A donor with 19 nuclei, in a field

An electron spin 1/2 has H = 200 Sᶻ + Σ A S·I (model values, MHz) with 1 × ⁷⁵As (I = 3/2, A = 50), 6 × ²⁹Si (I = 1/2, A = 20) and 12 × ²⁹Si (I = 1/2, A = 15). Bound the lowest energy E at M = Sᶻ + Σ Iᶻ = −4, 0 and 3.

Bounds are rounded outwards (lower ones down, upper ones up), and the pieces' minima and the coefficients in Hψ/ψ are rounded down. Gains and percentages come from the printed bounds.

A star of bonds has no sign problem, so by Perron–Frobenius each group's total spin K is maximal in the lowest state, K = (3/2, 3, 6). Give each a piece A S·K + βSᶻ − μm, with m = Sᶻ + Kᶻ. These sum to H − μM if Σβ = 200 + 2μ, and then E ≥ μM + the sum of their minima. Their lower Breit–Rabi levels are −A/4 − μm − ½√(A²(K+½)² + 2Aβm + β²), or AK/2 ± β/2 − μm in the stretched states m = ±(K+½). With μ = 0, β = (126, 50, 24) gives E ≥ −110.577 − 60.678 − 63.000 = −234.255 at every M.

Barta's bound is E ≥ min Hψ/ψ for any ψ > 0, with the off-diagonal elements made negative. View a group as 2K qubits with n up, and take ψ = Π zⁿ. To the diagonal energy, flip-flops add −Σ|A|z(2K − n)/2 with the electron up, and −Σ|A|n/(2z) with it down.

M = −4. The basis state Sᶻ = −1/2, Kᶻ = (3/2, 1, −6) gives E ≤ −(200 + 50×3/2 + 20×1 − 15×6)/2 = −102.5. With μ = −8 the minima are:
  A = 50, β = 37, at m = 1: −12.5 + 8 − ½√(100² + 3700 + 37²) ≥ −65.878
  A = 20, β = 58, at m = −3/2: −5 − 12 − ½√(70² − 3480 + 58²) ≥ −51.584
  A = 15, β = 89, at m = −7/2: −3.75 − 28 − ½√(97.5² − 9345 + 89²) ≥ −76.701
So E ≥ −65.878 − 51.584 − 76.701 + 32 = −162.163. With z = (1.6, 1.1, 0.66), Hψ/ψ is at least:
  electron up, Σn = 6: −257.9 + 65n₁ + 21n₂ + 12.45n₃, least at (0, 0, 6): −183.2
  electron down, Σn = 7: 12.5 − 40.625n₁ − 19.091n₂ − 18.864n₃, least at (3, 4, 0): −185.739
So E ≥ −185.739 by Barta. Diagonalizing 47 states certifies [−140.018, −140.017], with ⟨Kᶻ⟩ ≈ (0.56, −0.85, −3.42).

M = 0. The basis state Sᶻ = −1/2, Kᶻ = (3/2, 3, −4) gives E ≤ −(200 + 50×3/2 + 20×3 − 15×4)/2 = −137.5. With μ = −6.4 the minima are:
  A = 50, β = 28.2, at m = 0: −12.5 − ½√(100² + 28.2²) ≥ −64.451
  A = 20, β = 58, at m = −1/2: −5 − 3.2 − ½√(70² − 1160 + 58²) ≥ −50.343
  A = 15, β = 101, at m = −3/2: −3.75 − 9.6 − ½√(97.5² − 4545 + 101²) ≥ −74.918
So E ≥ −64.451 − 50.343 − 74.918 = −189.712. With z = (1.87, 1.87, 1.87), Hψ/ψ is at least:
  electron up, Σn = 10: −433.25 + 71.75n₁ + 28.7n₂ + 21.525n₃, least at (0, 0, 10): −218
  electron down, Σn = 11: 12.5 − 38.369n₁ − 15.348n₂ − 11.511n₃, least at (3, 6, 2): −217.717
So E ≥ −218 by Barta. Diagonalizing 56 states certifies [−168.253, −168.252], with ⟨Kᶻ⟩ ≈ (0.93, 0.52, −1.10).

M = 3. The basis state Sᶻ = −1/2, Kᶻ = (3/2, 3, −1) gives E ≤ −(200 + 50×3/2 + 20×3 − 15×1)/2 = −160. With μ = −5 the minima are:
  A = 50, β = 44, at m = 1: −12.5 + 5 − ½√(100² + 4400 + 44²) ≥ −71.407
  A = 20, β = 48, at m = 3/2: −5 + 7.5 − ½√(70² + 2880 + 48²) ≥ −47.710
  A = 15, β = 98, at m = 1/2: −3.75 + 2.5 − ½√(97.5² + 1470 + 98²) ≥ −72.980
So E ≥ −71.407 − 47.710 − 72.980 − 15 = −207.097. With z = (2.2, 2.9, 4.2), Hψ/ψ is at least:
  electron up, Σn = 13: −729.5 + 80n₁ + 39n₂ + 39n₃, least at (0, 6, 7): −222.5
  electron down, Σn = 14: 12.5 − 36.364n₁ − 13.449n₂ − 9.286n₃, least at (3, 6, 5): −223.716
So E ≥ −223.716 by Barta. Diagonalizing 52 states certifies [−185.833, −185.832], with ⟨Kᶻ⟩ ≈ (1.13, 1.39, 0.88).

Each bound's distance from the upper end of E's enclosure, relative to that end's gain below the basis state. The last two bounds optimize a log ψ that is quadratic in the n's:
M | gain | pieces | Barta | quadratic, lower | quadratic, upper
−4 | 37.517 | 59% | 122% | −142.06 (5.4%) | −139.978 (0.10%)
0 | 30.752 | 70% | 162% | −170.98 (8.9%) | −168.209 (0.14%)
3 | 25.832 | 82% | 147% | −188.57 (11%) | −185.791 (0.16%)